Pairing of 12 active protons in the orbits above ¹³²Sn: quasi-spin bounds

Above a frozen core, the model keeps three levels (g7/2, d5/2, d3/2) at ε = 0, 1, 2.4 MeV, with room for Ω = 4, 3, 2 time-reversed pairs. All 12 protons are paired (seniority 0). With p_j pairs in level j, and S₊ = Σ S_j₊ creating a pair in any state,
H = 2 p₂ + 4.8 p₃ − G S₊S₋, G = 0.8 MeV.
Bound the lowest energy E in this sector.

Bounds are rounded outwards (lower ones down, upper ones up), and the terms that go into them to the safe side. Gaps come from the printed numbers, unless stated otherwise.

The levels are quasi-spins 2, 3/2, 1, with S_j₊S_j₋ = p_j(Ω_j − p_j + 1). The Fermi sea p = (4, 2, 0) gives E ≤ 4 − 0.8·(4·1 + 2·2) = −2.4. The total quasi-spin is ≤ 9/2, so its Casimir gives S₊S₋ ≤ 6·4 = 24 and E ≥ 4 − 0.8·24 = −15.2. The state φ that attains 24 fills each level to 2/3, and has energy (2/3)·15.6 − 19.2 ≤ −8.80.

Pair vibrations (RPA). Close the lowest two levels, with seven pairs and energy 6. Let b = S_j₋/√Ω_j above and S_j₊/√Ω_j below. Then b†b is at most the number of excitations and [b, b†] ≤ 1, so Bogoliubov's sum of squares for true bosons, if stable, still bounds H from below. Give the bosons the coupling 0.19, and bound the other 0.61 of G by the Casimir. The modes solve
4/z + 3/(z − 2) + 2/(4.8 − z) = 1/0.19.
At z = 3.07 the left side is at most 1.3030 + 2.8038 + 1.1561 < 1/0.19, so this chemical potential is stable, and the roots below that are ≤ 0.58 and 3.07. Their shifts from the closed levels give the zero-point energy, and the missing pair counts at the chemical potential, so E ≥ 6 − 3.07 − (0.58 − 0) − (3.07 − 2) − 0.61·24 ≥ −13.36.

Schur complement. The state φ draws 6 of 9 places without replacement, so its energy variance is (6·3/8)·[58.08/9 − (15.6/9)²] ≤ 7.76. Orthogonal to φ the quasi-spin is ≤ 7/2, so S₊S₋ ≤ 5·3 and H ≥ 4 − 0.8·15 = −8. The lower root of (−8.8 − E)(−8 − E) = 7.76 gives E ≥ −11.22.

Two-level pieces. Write H as a sum of two pieces, each with one step of the spectrum and a share of G, so that E is at least the sum of their minima. With q pairs above level k, a piece is tridiagonal in q, for two quasi-spins that Perron–Frobenius makes maximal.
k | piece | quasi-spins | q | lowest ≥
1 | 2 q − 0.336 S₊S₋ | 2, 5/2 | 2 to 5 | −2.093
2 | 2.8 q − 0.464 S₊S₋ | 7/2, 1 | 0 to 2 | −8.219
Piece 1 has diagonal (−0.032, 0.96, 3.296, 6.976) and off-diagonal −0.336·(6, √48, √30). Shifted by 2.093, its pivots are 2.06, 1.08, 0.376, 0.064 > 0.
Piece 2 has diagonal (−5.568, −5.088, −2.752) and off-diagonal −0.464·(√24, √30). Shifted by 8.219, its pivots are 2.65, 1.18, 0.0021 > 0.
Summing both, E ≥ −10.312.

Barta. No off-diagonal element of H is positive, so E is at least the least local energy Hψ/ψ of any ψ > 0. With the amplitude Π x_j^p_j on each placement of the 6 pairs, Hψ/ψ = Σ 2ε_j p_j − G[6 + (Σ p_j/x_j)(Σ (Ω_j − p_j) x_j)]. For x = 1, 0.787, 0.507, the five lowest of the 9 fillings p and the highest are
(4, 2, 0): 4 − 0.8·(6 + 6.5413·1.801) ≥ −10.225
(1, 3, 2): 15.6 − 0.8·(6 + 8.7568·3) ≥ −10.217
(4, 0, 2): 9.6 − 0.8·(6 + 7.9448·2.361) ≥ −10.207
(2, 2, 2): 13.6 − 0.8·(6 + 8.4861·2.787) ≥ −10.121
(3, 1, 2): 11.6 − 0.8·(6 + 8.2155·2.574) ≥ −10.118
(2, 3, 1): 10.8 − 0.8·(6 + 7.7844·2.507) ≥ −9.613
So E ≥ −10.225.

The projected BCS state (S₁₊ + 0.76 S₂₊ + 0.5 S₃₊)⁶|0⟩/6! has a squared norm of about 6.14, the t⁶ coefficient of (1 + t)⁴ (1 + 0.5776 t)³ (1 + 0.25 t)². It has ⟨p⟩ ≈ 3.14, 2.00, 0.861 and, from unrounded values, Σ 2ε_j⟨p_j⟩ ≤ 8.1243 and ⟨S₊S₋⟩ ≥ 22.56458, so E ≤ 8.1243 − 0.8·22.56458 ≤ −9.9273. Barta's least and greatest local energies Hψ/ψ for a converged ψ > 0 (9 components, 10 ms) give −9.9295 ≤ E ≤ −9.9294, with ⟨p⟩ ≈ 3.14, 2.00, 0.858. That upper bound is a gain of 7.5294 MeV on the sea, of which this projected state misses 0.028%.

The column G = 0.8 gives the gap from each lower bound above to −9.9294, as a share of that gain. The other two use their own gains, and retuned, unrounded bounds.
method | G = 0.2 | G = 0.8 | G = 3.2 | time
Casimir | 507% | 70% | 14% | <1 ms
bosons | 158% | 46% | 9.5% | 40 ms
Schur | 414% | 17% | 0.15% | <1 ms
two-level pieces | 104% | 5.1% | 0.21% | 10 ms
Barta | 60% | 3.9% | 0.16% | 10 ms